Two-electron density-matrix bounds for nitrosyl cyanide (NCNO) with its O–N1–C–N2 dihedral at 150°, (6e, 5o)

The model geometry is planar Cs, with these bond lengths in Å: N1–O 1.20; C–N1 1.31; C–N2 1.16. Angles: O–N1–C 130°, N2–C–N1 162°. Dihedral: O–N1–C–N2 180°. From there the two halves turn rigidly about C–N1, until the dihedral O–N1–C–N2 is 150°. H is the Coulomb Hamiltonian of 6 electrons in the 5 natural orbitals of a singlet CASSCF/cc-pVDZ solution, with 11 inner orbitals kept full. This finite model is defined by its integrals in double precision, and its lower bounds say nothing about the continuum.

Orbitals (main atomic weights):
1: mixed; O 2s 33%, N1 2s 26%, O 2p 22%
2: π(C–N); C 2p 44%, N2 2p 32%
3: π(N1–O); O 2p 50%, N1 2p 28%
4: π*(N1–O); O 2p 39%, N1 2p 37%
5: π*(C–N); C 2p 43%, N2 2p 33%

The determinant Φ with occupations |22200⟩ lies at −221.4849 hartree. E is H's lowest singlet eigenvalue, in millihartree (mEh) from there, and −E will be called the correlation energy. How closely does each positivity condition bound E, and what does it forbid?

Energy bounds are rounded outwards (lower ones down, upper ones up). The gaps and percentages that follow come from the printed numbers, and are rounded down where marked ≥.

⟨H⟩ is linear in the one- and two-electron density matrices (the moments), so its minimum under conditions that every state obeys is a lower bound, here certified in interval arithmetic. The minimizing moments are called the optimum. With annihilators a, occupations n = a†a and their total N, ⟨B†B⟩ ≥ 0 for any linear combination B of monomials aa (D), a†a† (Q) or a†a (G). For aaa (T1) or a†aa (T2), the three-electron terms cancel in ⟨B†B + BB†⟩ ≥ 0. The moments are spin-invariant, and obey the sum rules ⟨X(N − 6)⟩ = ⟨XS_z⟩ = 0 for X = 1 or a†a. So the 6 electrons form 6 singlet and 9 triplet pairs, and the 4 holes 3 and 3. The 190 distinct moments fill blocks of these sizes.
operators | size
D, Q, spin 0 | 15
D, Q, spin 1 | 10
G, spin 0 | 25
G, spin 1 | 25
T1, spin 1/2 | 40
T1, spin 3/2 | 10
T2, spin 1/2 | 125
T2, spin 3/2 | 50

H couples Φ by V = 151 mEh to a function with occupations |22020⟩ that lies Δ = 627 above it, so those two alone reach about Δ/2 − √(V² + Δ²/4) = −34. Full CI (50 singlet functions) gives a state Ψ with the leading weights |22200⟩ 0.899, |22020⟩ 0.050, |21111⟩ 0.022, |20202⟩ 0.0089, |20220⟩ 0.0047, |20211⟩ 0.0039 and occupations 1.995, 1.936, 1.863, 0.147, 0.058. Ψ proves E ≤ −85.2093 and is numerically exact, so a lower bound's gap to that is its own slack. Among cheaper upper bounds, CISD (28 functions) gives −82.0 and CISDT (44 functions) gives −82.2.

In the ladder, Pauli caps each spin orbital at one electron. An eigenvalue is the least value of a condition's mean square over B with coefficients of norm 1, and the last column has those below −10⁻⁵ of the next two conditions, at each optimum.
conditions | E ≥ | gap | gap over −E | seconds | eigenvalues
D | −1692 | 1606.7907 | 1886% | 0.02 | Q −2.0, G −6.0
D+Pauli | −1267 | 1181.7907 | 1387% | 0.02 | Q −1.0, G −3.6
DQ | −111.5 | 26.2907 | 31% | 0.03 | G −0.18, T1 −0.10
DG | −92.70 | 7.4907 | 8.8% | 0.04 | Q −0.048, T1 −0.035
DQG | −87.117 | 1.9077 | 2.2% | 0.05 | T1 −0.0068, T2 −0.011
DQG+T1 | −85.3466 | 0.1373 | 0.16% | 0.08 | T2 −0.00046
DQG+T2 | −85.2097 | 0.0004 | 0.00047% | 0.4 | –
DQG+T1+T2 | −85.2097 | 0.0004 | 0.00047% | 0.4 | –

D alone lets orbital 1 [mixed] hold 3.00 electrons, and Pauli closes 26% of the D gap.

The D+Pauli optimum violates Q, for example on orbital 1 [mixed]. For B = a†₁↑a†₁↓, B†B = (1−n₁↑)(1−n₁↓) = 1 − n₁↑ − n₁↓ + n₁↑n₁↓ has the mean 0.002 in Ψ, but −0.988 in that optimum. In all, Q closes 98% of the D+Pauli gap. Imposing this inequality alone gives E ≥ −1142, or 11% of the gain from Q.

The DQ optimum violates G, for example on orbitals 2 [π(C–N)], 3 [π(N1–O)], 4 [π*(N1–O)] and 5 [π*(C–N)]. Take B₁ = a†₄↑a₃↑, B₂ = a†₃↓a₄↓ and B₃ = a†₂↑a₅↑.
rounded mean of | Ψ | DQ
B₁†B₁ = n₃↑(1−n₄↑) = n₃↑ − n₃↑n₄↑ | 0.916 | 0.939
B₂†B₂ = (1−n₃↓)n₄↓ = n₄↓ − n₃↓n₄↓ | 0.058 | 0.058
B₃†B₃ = (1−n₂↑)n₅↑ = n₅↑ − n₂↑n₅↑ | 0.018 | 0.043
B₁†B₂ = a†₃↑a₄↑a†₃↓a₄↓ = a†₃↑a†₃↓a₄↓a₄↑ | −0.217 | −0.220
B₁†B₃ = a†₃↑a₄↑a†₂↑a₅↑ = −a†₂↑a†₃↑a₅↑a₄↑ | 0.024 | 0.194
B₂†B₃ = a†₄↓a₃↓a†₂↑a₅↑ = −a†₂↑a†₄↓a₅↑a₃↓ | −0.008 | −0.001
For B = B₁ + 2B₂ − 2B₃, the last column gives ⟨B†B⟩ = 0.939 + 4×0.058 + 4×0.043 − 4×0.220 − 4×0.194 + 8×0.001 = −0.305, against 0.320 in Ψ. In all, G closes 93% of the DQ gap. Imposing this 3×3 block alone gives E ≥ −106.7, or 20% of the gain from G. All of G on these 4 orbitals gives E ≥ −88.66, or 94% of that gain.

The DG optimum violates Q, for example on orbitals 2 [π(C–N)], 3 [π(N1–O)] and 4 [π*(N1–O)]. Take B₁ = a†₄↑a†₄↓, B₂ = a†₃↑a†₃↓ and B₃ = a†₂↑a†₂↓.
rounded mean of | Ψ | DG
B₁†B₁ = (1−n₄↑)(1−n₄↓) = 1 − n₄↑ − n₄↓ + n₄↑n₄↓ | 0.912 | 0.909
B₂†B₂ = (1−n₃↑)(1−n₃↓) = 1 − n₃↑ − n₃↓ + n₃↑n₃↓ | 0.056 | 0.056
B₃†B₃ = (1−n₂↑)(1−n₂↓) = 1 − n₂↑ − n₂↓ + n₂↑n₂↓ | 0.019 | 0.016
B₁†B₂ = a₄↓a₄↑a†₃↑a†₃↓ = a†₃↑a†₃↓a₄↓a₄↑ | −0.217 | −0.230
B₁†B₃ = a₄↓a₄↑a†₂↑a†₂↓ = a†₂↑a†₂↓a₄↓a₄↑ | −0.067 | −0.081
B₂†B₃ = a₃↓a₃↑a†₂↑a†₂↓ = a†₂↑a†₂↓a₃↓a₃↑ | 0.017 | 0.005
For B = B₁ + 3B₂ + 2B₃, the last column gives ⟨B†B⟩ = 0.909 + 9×0.056 + 4×0.016 − 6×0.230 − 4×0.081 + 12×0.005 = −0.167, against 0.126 in Ψ. In all, Q closes 75% of the DG gap. Imposing this 3×3 block alone gives E ≥ −92.62, or 1.4% of the gain from Q. All of Q on these 3 orbitals gives E ≥ −92.36, or 6.1% of that gain.

The DQG optimum violates T1, for example on orbitals 2 [π(C–N)], 3 [π(N1–O)] and 5 [π*(C–N)]. Take B₁ = a₅↑a₃↑a₂↓ and B₂ = a₅↓a₃↑a₂↑ (braces are anticommutators).
rounded mean of | Ψ | DQG
{B₁†, B₁} = n₂↓n₃↑n₅↑ + (1−n₂↓)(1−n₃↑)(1−n₅↑) = 1 − n₂↓ − n₃↑ − n₅↑ + n₂↓n₃↑ + n₂↓n₅↑ + n₃↑n₅↑ | 0.0089 | 0.0037
{B₂†, B₂} = n₂↑n₃↑n₅↓ + (1−n₂↑)(1−n₃↑)(1−n₅↓) | 0.0017 | 0.0011
{B₁†, B₂} = [n₃↑ + (1−n₃↑)]a†₂↓a†₅↑a₅↓a₂↑ = a†₂↓a†₅↑a₅↓a₂↑ | 0.0029 | 0.0045
In the last column the cross term's size exceeds the Cauchy–Schwarz limit √(0.0037×0.0011) = 0.0020. For B = B₁ − B₂, ⟨B†B + BB†⟩ = 0.0037 + 0.0011 − 2×0.0045 = −0.0042, against 0.0048 in Ψ. In all, T1 closes 93% of the DQG gap. Imposing this 2×2 block alone gives E ≥ −86.865, or 14% of the gain from T1. All of T1 on these 3 orbitals gives E ≥ −86.671, or 25% of that gain.

The DQG optimum violates T2, for example on orbitals 2 [π(C–N)], 4 [π*(N1–O)] and 5 [π*(C–N)]. Take B₁ = a†₂↓a₄↑a₂↑ and B₂ = a†₅↓a₅↑a₄↑.
rounded mean of | Ψ | DQG
{B₁†, B₁} = n₂↑(1−n₂↓)n₄↑ + (1−n₂↑)n₂↓(1−n₄↑) = n₂↓ − n₂↑n₂↓ + n₂↑n₄↑ − n₂↓n₄↑ | 0.0085 | 0.0031
{B₂†, B₂} = n₄↑n₅↑(1−n₅↓) + (1−n₄↑)(1−n₅↑)n₅↓ | 0.0013 | 0.0006
{B₁†, B₂} = −[n₄↑ + (1−n₄↑)]a†₂↑a†₅↓a₅↑a₂↓ = −a†₂↑a†₅↓a₅↑a₂↓ | −0.0029 | −0.0045
In the last column the cross term's size exceeds the Cauchy–Schwarz limit √(0.0031×0.0006) = 0.0014. For B = B₁ + B₂, ⟨B†B + BB†⟩ = 0.0031 + 0.0006 − 2×0.0045 = −0.0053, against 0.0040 in Ψ. In all, T2 closes 99.98% of the DQG gap. Imposing this 2×2 block alone gives E ≥ −86.707, or 21% of the gain from T2. All of T2 on these 3 orbitals gives E ≥ −86.208, or 48% of that gain.

The DQG+T1 optimum violates T2, for example on orbitals 1 [mixed] and 4 [π*(N1–O)]. For B = a†₁↓a₄↑a₁↑, {B†, B} = n₁↑(1−n₁↓)n₄↑ + (1−n₁↑)n₁↓(1−n₄↑) = n₁↓ − n₁↑n₁↓ + n₁↑n₄↑ − n₁↓n₄↑ has the mean 0.000008 in Ψ, but −0.000016 in that optimum. In all, T2 closes 99.7% of the DQG+T1 gap. Imposing this inequality alone gives E ≥ −85.3459, or 0.5% of the gain from T2. All of T2 on these 2 orbitals gives E ≥ −85.3459, or 0.5% of that gain.

The optima's moments, here and above, are uncertified. In this selection, n with no arrow counts both spins, and S is an orbital's spin.
rounded mean of | Ψ | DQG+T1+T2 | DQG+T1 | DQG | DQ
n₁ | 1.995 | 1.995 | 1.995 | 1.995 | 1.994
n₂ | 1.936 | 1.936 | 1.936 | 1.935 | 1.914
n₃ | 1.863 | 1.863 | 1.863 | 1.861 | 1.884
n₄ | 0.147 | 0.147 | 0.148 | 0.148 | 0.122
n₅ | 0.058 | 0.058 | 0.058 | 0.062 | 0.086
a†₄↑a†₄↓a₃↓a₃↑ | −0.217 | −0.217 | −0.217 | −0.222 | −0.220
a†₅↑a†₅↓a₂↓a₂↑ | −0.099 | −0.099 | −0.099 | −0.116 | −0.184
a†₄↑a†₄↓a₂↓a₂↑ | −0.067 | −0.067 | −0.066 | −0.079 | −0.081
S₄·S₅ | −0.019 | −0.019 | −0.019 | −0.014 | 0.002
S₂·S₃ | −0.017 | −0.017 | −0.017 | −0.011 | 0.004

So −85.2097 ≤ E ≤ −85.2093. CISD provably holds at least 82.0/87.117 ≥ 94.1% of the correlation energy by DQG, and 82.0/85.2097 ≥ 96.2% by DQG+T1+T2.